Casimir inequalities for the spin-(1, ½, ½) Heisenberg comb with two-spin teeth

Each cell n ∈ ℤ has spins aₙ, bₙ and cₙ of lengths 1, ½ and ½ (ħ = 1), and

H = Σₙ [4 aₙ·aₙ₊₁ + 2 aₙ·bₙ + bₙ·cₙ].

Bound the ground-state energy per cell, e, in exact rationals by adding angular momenta.

Bounds and percentage ranges are rounded outwards (lower ends down, upper ends up). The gap and percentages come from the printed bounds.

Averaged over n, let x = ⟨aₙ·aₙ₊₁⟩, y = ⟨aₙ·bₙ⟩ and z = ⟨bₙ·cₙ⟩, so that e = 4x + 2y + z. A block here is two groups of spins, with one coupling inside each and one between them. The pairs in a group of total length A add up to [A(A + 1) − Σs(s + 1)]/2, and groups of lengths A ≥ B have a scalar product in [−B(A + 1), AB]. A block's lowest level is a linear inequality on the means, and a linear program combines these.

Single bonds give x ≥ −2, y ≥ −1 and z ≥ −3/4, so e ≥ −8 − 2 − 3/4 = −43/4 = −10.75.

Blocks of three spins:
- a₂·(a₁ + a₃) ≥ −1×(2 + 1), so x ≥ −3/2 (the last optimum had −2).
- b₁·(a₁ + c₁) ≥ −½×(3/2 + 1), so y + z ≥ −5/4 (was −7/4).
Then e = 4x + y + (y + z) ≥ −6 − 1 − 5/4 = −33/4 = −8.25. An optimal point is x = −3/2, y = −1, z = −1/4.

Blocks of four spins:
- a₂·(a₁ + b₂ + a₃) ≥ −1×(5/2 + 1), so 2x + y ≥ −7/2 (was −4).
Then e = 2x + (2x + y) + (y + z) ≥ −3 − 7/2 − 5/4 = −31/4 = −7.75. An optimal point is x = −3/2, y = −1/2, z = −3/4. Such blocks of five or six gain nothing in x, y and z alone.

All two-group blocks of up to six among seven consecutive spins (ordered a₁, b₁, c₁, a₂, …), with 15 unknowns, stay at −31/4.

From above, take products of blocks in which two groups at full length are coupled to their least total spin. The projection theorem gives the moments, and a bond between blocks has their product. Periods of 1, 2 and 3 cells were searched.
- Single spins, repeated every two cells: point a₁, c₁, b₂ up and b₁, a₂, c₂ down. Then x = −1, y = −1/2 and z = −1/4, so e ≤ −21/4 = −5.25.
- Pairs: nothing lower was found.
- Up to five spins: nothing lower was found.

Numerically, locally translation-invariant density matrices on 9 spins certify e ≥ −7.256 (0.8 s for the best cluster tried), and a matrix-product state of bond dimension 32 certifies e ≤ −6.904 (1 s). The gap between the rational bounds −31/4 and −21/4 is 2.50, about 36% of |e| ≈ 6.904. By the numerical bounds, the rational lower bound's own error is 19 to 34% of that gap.

The matrix-product state has x = −1.3217, y = −0.5595 and z = −0.4985 (uncertified). Its excess over −31/4, which includes its own error, is the sum of each inequality's slack times its multiplier:

inequality | slack | multiplier | product
x ≥ −3/2 | 0.1783 | 2 | 0.3566
2x + y ≥ −7/2 | 0.2971 | 1 | 0.2971
y + z ≥ −5/4 | 0.1920 | 1 | 0.1920

These products, from the rounded means, add up to 0.8457.